Order of two Bloch levels at R in a simple cubic lattice with space group P4₂32

A particle in the infinite continuum has H = −∇² + V, with

V = 5 C₁ + 0.6 C₂ − 0.6 C₃
C₁ = sin x sin y sin z
C₂ = cos 2x cos y − cos 2x cos z + cyclic
C₃ = cos 3x cos y + cos 3x cos z + cyclic

Lengths are in units of a/2π and energies of (2πħ/a)²/2m, for a cube of side a. Reciprocal vectors G = (h, j, l) have integer entries, and |G|² = h² + j² + l².

At Bloch vector k = (1/2, 1/2, 1/2), sector A is even under (x, y, z) → (−y, z, −x), and odd under (−x + π, z + π, y + π). Sector B is even under (−x + π, z + π, y + π) and (−y, z, −x). Bound their lowest levels, E_A and E_B, and Δ = E_B − E_A. “+ cyclic” adds the two images, under x → y → z → x, of all the terms before it in its sum.

Bounds are rounded outwards (lower ones down, upper ones up), and each term in a sum's upper bound is rounded up. Percentages and bounds on Δ come from the printed numbers.

Term by term V ≥ −(5×1 + 0.6×6 + 0.6×6) = −12.2, and subdividing the cell proves V ≥ v = −5.01.

Sector A has symmetrized waves of kinetic energy 0.75, 2.75, 4.75, …, of which ten are needed.

function | kinetic energy t | mean square
f₁ = cos(x/2) cos(y/2) cos(z/2) − sin(x/2) sin(y/2) sin(z/2) | 0.75 | 1/4
f₂ = cos(3x/2) cos(y/2) cos(z/2) + sin(3x/2) sin(y/2) sin(z/2) + cyclic | 2.75 | 3/4
f₃ = cos(3x/2) cos(3y/2) cos(z/2) − sin(3x/2) sin(3y/2) sin(z/2) + cyclic | 4.75 | 3/4
f₄ = cos(5x/2) cos(y/2) cos(z/2) − sin(5x/2) sin(y/2) sin(z/2) + cyclic | 6.75 | 3/4
f₅ = cos(3x/2) cos(3y/2) cos(3z/2) + sin(3x/2) sin(3y/2) sin(3z/2) | 6.75 | 1/4
f₆ = cos(5x/2) cos(3y/2) cos(z/2) + sin(5x/2) sin(y/2) sin(3z/2) + cyclic | 8.75 | 3/4
f₇ = sin(5x/2) sin(3y/2) sin(z/2) + cos(5x/2) cos(y/2) cos(3z/2) + cyclic | 8.75 | 3/4
f₈ = cos(7x/2) cos(y/2) cos(z/2) + sin(7x/2) sin(y/2) sin(z/2) + cyclic | 12.75 | 3/4
f₉ = cos(7x/2) cos(3y/2) cos(z/2) − sin(7x/2) sin(y/2) sin(3z/2) + cyclic | 14.75 | 3/4
f₁₀ = sin(7x/2) sin(3y/2) sin(z/2) − cos(7x/2) cos(y/2) cos(3z/2) + cyclic | 14.75 | 3/4

C₁f₁ = −(1/8) f₁ + (1/8) f₂ − (1/8) f₃ + (1/8) f₅
C₂f₁ = (1/4) f₆ − (1/4) f₇
C₃f₁ = (1/2) f₄ + (1/4) f₆ + (1/4) f₇ + (1/2) f₈ + (1/4) f₉ − (1/4) f₁₀
Vf₁ = −0.625 f₁ + 0.625 f₂ − 0.625 f₃ − 0.3 f₄ + 0.625 f₅ − 0.3 f₇ − 0.3 f₈ − 0.15 f₉ + 0.15 f₁₀

So f₁ has energy θ = 0.75 − 0.625 = 0.125, and squared couplings (after normalization) w₂ = 0.625²×3 = 1.171875, w₃ = 0.625²×3 = 1.171875, w₄ = 0.3²×3 = 0.27, w₅ = 0.625² = 0.390625, w₇ = 0.3²×3 = 0.27, w₈ = 0.3²×3 = 0.27, w₉ = 0.15²×3 = 0.0675 and w₁₀ = 0.15²×3 = 0.0675. Orthogonal to f₁, H ≥ t + v ≥ 2.75 − 5.01 = −2.26. By the Schur complement, any E below −2.26 with Σ w/(t + v − E) ≤ θ − E is a lower bound. At E = −2.79 the sum is 1.171875/0.53 + 1.171875/2.53 + 0.660625/4.53 + 0.27/6.53 + 0.27/10.53 + 0.135/12.53 ≤ 2.212 + 0.464 + 0.146 + 0.042 + 0.026 + 0.011 = 2.901, and θ − E = 2.915, so E_A ≥ −2.79. Temple's inequality gives nothing from f₁, since −2.26, the bound on the sector's second level, doesn't exceed θ. V averages −1.55 in f₂, so f₁ + u f₂ has energy (0.125 + 3.75 u + 3.6 u²)/(1 + 3 u²), and u = −0.36 gives E_A ≤ −0.54.

Sector B starts at t = 0.75, 2.75, 4.75, …, of which ten are needed.

function | t | mean square
g₁ = cos(x/2) cos(y/2) cos(z/2) + sin(x/2) sin(y/2) sin(z/2) | 0.75 | 1/4
g₂ = cos(3x/2) cos(y/2) cos(z/2) − sin(3x/2) sin(y/2) sin(z/2) + cyclic | 2.75 | 3/4
g₃ = cos(3x/2) cos(3y/2) cos(z/2) + sin(3x/2) sin(3y/2) sin(z/2) + cyclic | 4.75 | 3/4
g₄ = cos(5x/2) cos(y/2) cos(z/2) + sin(5x/2) sin(y/2) sin(z/2) + cyclic | 6.75 | 3/4
g₅ = cos(3x/2) cos(3y/2) cos(3z/2) − sin(3x/2) sin(3y/2) sin(3z/2) | 6.75 | 1/4
g₆ = cos(5x/2) cos(3y/2) cos(z/2) − sin(5x/2) sin(y/2) sin(3z/2) + cyclic | 8.75 | 3/4
g₇ = sin(5x/2) sin(3y/2) sin(z/2) − cos(5x/2) cos(y/2) cos(3z/2) + cyclic | 8.75 | 3/4
g₈ = cos(7x/2) cos(y/2) cos(z/2) − sin(7x/2) sin(y/2) sin(z/2) + cyclic | 12.75 | 3/4
g₉ = cos(7x/2) cos(3y/2) cos(z/2) + sin(7x/2) sin(y/2) sin(3z/2) + cyclic | 14.75 | 3/4
g₁₀ = sin(7x/2) sin(3y/2) sin(z/2) + cos(7x/2) cos(y/2) cos(3z/2) + cyclic | 14.75 | 3/4

C₁g₁ = (1/8) g₁ − (1/8) g₂ + (1/8) g₃ − (1/8) g₅
C₂g₁ = (1/4) g₆ + (1/4) g₇
C₃g₁ = (1/2) g₄ + (1/4) g₆ − (1/4) g₇ + (1/2) g₈ + (1/4) g₉ + (1/4) g₁₀
Vg₁ = 0.625 g₁ − 0.625 g₂ + 0.625 g₃ − 0.3 g₄ − 0.625 g₅ + 0.3 g₇ − 0.3 g₈ − 0.15 g₉ − 0.15 g₁₀

Here θ = 0.75 + 0.625 = 1.375, and w₂ = 0.625²×3 = 1.171875, w₃ = 0.625²×3 = 1.171875, w₄ = 0.3²×3 = 0.27, w₅ = 0.625² = 0.390625, w₇ = 0.3²×3 = 0.27, w₈ = 0.3²×3 = 0.27, w₉ = 0.15²×3 = 0.0675 and w₁₀ = 0.15²×3 = 0.0675. E must stay below 2.75 − 5.01 = −2.26. At E = −2.62 the sum is 1.171875/0.36 + 1.171875/2.36 + 0.660625/4.36 + 0.27/6.36 + 0.27/10.36 + 0.135/12.36 ≤ 3.256 + 0.497 + 0.152 + 0.043 + 0.027 + 0.011 = 3.986, and θ − E = 3.995, so E_B ≥ −2.62. Temple fails, as −2.26 ≤ θ. V averages 0.95 in g₂, so g₁ + u g₂ has energy (1.375 − 3.75 u + 11.1 u²)/(1 + 3 u²), and u = 0.23 gives E_B ≤ 0.95.

So far −2.08 ≤ Δ ≤ 3.74, which leaves the order open. Now let P project on a sector's n functions of least kinetic energy, listed above or not. Ritz's upper bound ignores the rest. Schur's lower bound keeps the couplings to them, but lowers V to −5.01 among them. Aronszajn's lowers W = V + 5.01 ≥ 0 to WP(PWP)⁻¹PW, and also bounds the second level, which Temple's inequality needs.

sector | n | Ritz (upper) | Schur | Aronszajn | Temple | (upper − best lower)/splitting | time
A | 1 | 0.13 | −2.79 | −2.47 | no bound | 161% | 3 ms
A | 3 | −0.77 | −1.16 | −1.09 | −1.88 | 20% | 4 ms
A | 7 | −0.930 | −1.003 | −0.997 | −1.177 | 4.1% | 4 ms
A | 17 | −0.9754 | −0.9792 | −0.9790 | −1.0026 | 0.22% | 5 ms
A | 40 | −0.978405 | −0.978435 | −0.978434 | −0.978814 | 0.0018% | 8 ms
B | 1 | 1.38 | −2.62 | −2.38 | no bound | 232% | 4 ms
B | 3 | 0.81 | 0.34 | 0.39 | −1.23 | 26% | 4 ms
B | 7 | 0.692 | 0.613 | 0.615 | 0.399 | 4.8% | 4 ms
B | 17 | 0.6414 | 0.6396 | 0.6396 | 0.6261 | 0.11% | 6 ms
B | 40 | 0.640009 | 0.639956 | 0.639956 | 0.639197 | 0.0033% | 9 ms
B | 94 | 0.63996232 | 0.63996225 | 0.63996225 | 0.63996053 | 4.3×10⁻⁶% | 22 ms

Hence 1.61836725 ≤ Δ ≤ 1.61839632, and A is lower. Among all the levels at this k (uncertified), E_A is band 4 and E_B is band 8.

First-order perturbation theory gives Δ = 1.25. Second order gives 0.125 − 1.171875/2 − 1.171875/4 − 0.660625/6 − 0.27/8 − 0.27/12 − 0.135/14 ≈ −0.930 for A, which is provably too high, by about 3.0% of |Δ|. For B it gives 1.375 − 1.171875/2 − 1.171875/4 − 0.660625/6 − 0.27/8 − 0.27/12 − 0.135/14 ≈ 0.320, which is provably too low, by about 20% of |Δ|.

Against E_A ≈ −0.9784, at n = 7 the Ritz value, −0.9309, is 0.0475 too high and the Schur bound, −1.0028, is 0.0244 too low. The omitted part of the state has mean kinetic energy 12 and mean potential −1.2 (uncertified), where the bound assumes −5.01. Giving every omitted function the least of their kinetic energies, 10.75, makes the Schur bound −1.0186, which multiplies its error by 1.6. Using the floor −12.2 instead makes the Schur bound −1.9689, which multiplies its error by 41.